Temple's bound with a proved gap for a 10-site piece of the square lattice in the Hubbard model

The sites, with one orbital each, lie on a square grid:

 1   2   3
 4   5   6   7
     8   9  10

The 13 nearest-neighbour bonds are 1–2–3, 4–5–6–7, 8–9–10, 1–4, 2–5, 3–6, 5–8, 6–9 and 7–10. The Hamiltonian is H = −t Σ hᵢⱼ + U Σ nᵢ↑nᵢ↓, where hᵢⱼ = Σσ (c†ᵢσ cⱼσ + h.c.) hops along a bond. Here t = 1 and U = 0.5, so energies are in units of t.

With nine electrons and total spin 1/2, this finite lattice model has 27,720 multiplets, with energies E₀ ≤ E₁ ≤ …. We bound E₀ from both sides, using only products of the Hamiltonian with vectors.

Bounds are rounded outwards: lower ones (including Temple's ρ) down, and upper ones (the mean energies) up. Differences and percentages come from the printed numbers.

Temple's inequality says that a state with mean energy m and variance σ² gives E₀ ≥ m − σ²/(ρ − m), provided that m < ρ ≤ E₁. It follows from ⟨(H − E₀)(H − ρ)⟩ ≥ 0. A Ritz value for E₁ is an upper bound, so it can't serve as ρ. But the repulsion is positive, so no level Eⱼ falls as U grows, and at U = 0 all are known. The one-electron levels are ±2.8329, ±1.8329, ±1, ±0.7396 and ±0.2604. Listing their occupations from the lowest up, the free doublets begin:

level | occupations | energy
E₀ | 22221 | −13.0712
E₁ | 22212 | −12.5920
E₂ | 222201 | −12.5504
E₃ | 22122 | −12.3316
E₄–E₆ | 2222001, 222111 | −12.0712
E₇–E₉ | 22220001, 221211 | −11.8108
E₁₀–E₁₂ | 2221101, 222021 | −11.5920

The free E₁ gives ρ = −12.593, but at U = 0.5 the best trial state has m = −12.110690, which is above it. So start from E₁₀ ≥ −11.593 and raise U in steps, with the start and the steps planned from the numerical low spectrum up to the final U. Eⱼ ≥ x means that at most j levels lie below x, so finding i of them in a window under x leaves at most j − i below the window, there and at all larger U. Residuals verify each value to 10⁻⁴ (0.4 s in all, without the planning).

U | known | eigenvalues found below that | conclusion
0.05 | E₁₀ ≥ −11.593 | −11.7016, −11.7097, −11.7133 | E₇ ≥ −11.714
0.15 | E₇ ≥ −11.714 | −11.7445, −11.7693, −11.7815 | E₄ ≥ −11.782
0.25 | E₄ ≥ −11.782 | −11.8432 | E₃ ≥ −11.844
0.35 | E₃ ≥ −11.844 | −11.8744, −11.9148 | E₁ ≥ −11.915

So ρ = −11.915 is valid at U = 0.5, whereas such a chain from E₄ or E₇ is estimated to end near −12.20 or −12.01. The trial states are Lanczos vectors grown from the free ground doublet, which has Σ⟨nᵢ↑nᵢ↓⟩ = 2×0.215 + 2×0.170 + 2×0.232 + 2×0.195 + 2×0.188 = 2.000, and so m ≈ −13.0712 + 0.5×2.000. The tridiagonal matrix begins with −12.07, −6.49, −5.15, −4.03, −1.70 on its diagonal and 0.43, 2.15, 3.08, 3.72 beside it. Lehmann's bound is Temple's for the vector of the same Krylov space that makes it highest. Widths are shares of the 0.0397 that m gains in all.

Lanczos steps | m ≥ E₀ | σ² | ρ − m | Temple | width | Lehmann | width
0 | −12.071 | 0.187 | 0.156 | −13.27 | 3020% | −13.27 | 3020%
1 | −12.1047 | 0.0274 | 0.1897 | −12.25 | 366% | −12.24 | 341%
2 | −12.109 | 0.00690 | 0.194 | −12.145 | 91% | −12.137 | 71%
3 | −12.1102 | 0.00223 | 0.1952 | −12.122 | 30% | −12.1183 | 20%
4 | −12.11053 | 0.000796 | 0.19553 | −12.1147 | 11% | −12.1132 | 6.7%
6 | −12.11066 | 0.000128 | 0.19566 | −12.11132 | 1.7% | −12.11105 | 0.98%
8 | −12.110687 | 0.0000222 | 0.195687 | −12.11081 | 0.31% | −12.110751 | 0.16%
10 | −12.110690 | 0.0000055 | 0.195690 | −12.110719 | 0.073% | −12.110705 | 0.038%

Taking E₀ ≈ −12.110690, after one step the upper bound is off by 0.0060 and Temple's by 0.14. The inequality allows the admixed states to sit at ρ, 0.196 above E₀, while their typical excitation energy σ²/(m − E₀) is 0.0274/0.0060 ≈ 4.6. The numerical E₁ ≈ −11.638 in place of ρ would narrow Temple's last bracket by a factor of 2.42. Temple's last bound is −12.110719, and Lehmann's best gives −12.110705 ≤ E₀ ≤ −12.110690. This doublet is nondegenerate, with the next at least 0.195690 higher.